An exciton in a spherical nanocrystal

An electron (1) and a hole (2) have the mass ratio m₂/m₁ = 1. In excitonic units, without image forces, H = −0.25∇₁² − 0.25∇₂² − 1/r₁₂, in the continuum ball r < 0.5, with ψ = 0 at its wall. Enclose E, the lowest L = 0 level.

Bounds are rounded outwards (lower ones, floors and orbital energies down, and upper ones and Ritz values up). Gaps and differences come from the printed numbers.

With T₁ and T₂ the kinetic terms, 0.2T₁ + 0.01T₂ − 1/r₁₂ is hydrogen-like with 1/μ = 0.105, so it's at least −μ/2 ≥ −4.77. The rest, with 0.8T₁ and 0.99T₂, has independent particles. Their orbitals, bounded by local energies and named as in hydrogen, put floors under the first levels. The last column is an estimate from above, from the largest basis below.
level | orbitals | their energies | floor | Ritz value
1 | 1s 1s | 7.89, 9.77 | 12.89 | 16.02
2 | 2p 2p | 16.15, 19.98 | 31.36 | 36.50
3 | 2s 1s | 31.58, 9.77 | 36.58 | 45.11
4 | 1s 2s | 7.89, 39.08 | 42.20 | 46.32
5 | 3d 3d | 26.57, 32.88 | 54.68 | 62.66
Given a floor ρ under level 2, Temple's inequality is E ≥ ⟨H⟩ − variance/(ρ − ⟨H⟩) for ⟨H⟩ < ρ. Lehmann's method optimizes it, and can use any later floor that exceeds the previous level's Ritz value, as at levels 2, 3 and 5.

Let x₁, x₂ and x₁₂ be the distances in units of the radius. Trial functions are (1 − x₁)(1 − x₂) times a polynomial Q in them.
Q = 1 has, in the unit ball, ⟨−½∇₁²⟩ = 5, ⟨−½∇₂²⟩ = 5 and ⟨1/x₁₂⟩ = 25/14. In H these count 2, 2 and −2 times. So ⟨H⟩ ≈ 10.000 + 10.000 − 3.571, and E ≤ 16.43. With variance 46.99, Temple subtracts 46.99/14.93: E ≥ 13.28.
Q = 5 + x₁ + x₂ − 2x₁₂ has ⟨−½∇₁²⟩ = 29733/5911, ⟨−½∇₂²⟩ = 29733/5911 and ⟨1/x₁₂⟩ = 57757/29555. So ⟨H⟩ ≈ 10.060 + 10.060 − 3.908, and E ≤ 16.22. With variance 25.86, Temple subtracts 25.86/15.15: E ≥ 14.50.
Q = 11 + 13x₁ + 13x₂ − 7x₁₂ − 11x₁² − 2x₁x₂ − 11x₂² + 2x₁₂² has ⟨−½∇₁²⟩ ≈ 4.97338, ⟨−½∇₂²⟩ ≈ 4.97338 and ⟨1/x₁₂⟩ ≈ 1.93715. So ⟨H⟩ ≈ 9.947 + 9.947 − 3.874, and E ≤ 16.02. With variance 0.5315, Temple subtracts 0.5315/15.34: E ≥ 15.98.

All Q up to a given degree, with gaps relative to ⟨1/r₁₂⟩ ≈ 3.88:
degree | functions | level whose floor is used | Lehmann lower | Ritz upper | relative gap | seconds, given the integrals
0 | 1 | 2 | 13.2 | 16.43 | 0.83 | 0.007
1 | 4 | 2 | 14.9 | 16.21 | 0.34 | 0.01
2 | 10 | 2 | 15.998 | 16.0191 | 0.0054 | 0.01
3 | 20 | 5 | 16.0150 | 16.01758 | 6.6e-4 | 0.02
4 | 35 | 5 | 16.017076 | 16.0171661 | 2.3e-5 | 0.02
5 | 56 | 5 | 16.017141 | 16.0171586 | 4.5e-6 | 0.03
7 | 120 | 5 | 16.0171554 | 16.01715738 | 5.1e-7 | 0.05
9 | 220 | 5 | 16.01715698 | 16.01715731 | 8.5e-8 | 0.09

At degree 5, keeping only some powers of x₁₂, with the best Ritz value standing for E:
powers | functions | Lehmann | Ritz | E − Lehmann | Ritz − E
0 only | 21 | 15.74 | 16.14 | 0.28 | 0.12
0, 2, 4 | 34 | 15.92 | 16.033 | 0.097 | 0.016
0, 1 | 36 | 16.001 | 16.0216 | 0.016 | 0.0044

The best function's kinetic energies are 9.950 and 9.950 (uncertified). First-order theory gives π²/0.5 − 1.78607/0.5 ≈ 16.167, which misses a correlation energy of 0.15. As the radius varies:
radius | lower | upper
0.3 | 48.7320 | 48.7321
0.4 | 26.2296 | 26.2297
0.5 | 16.0171 | 16.0172
0.6 | 10.5788 | 10.5789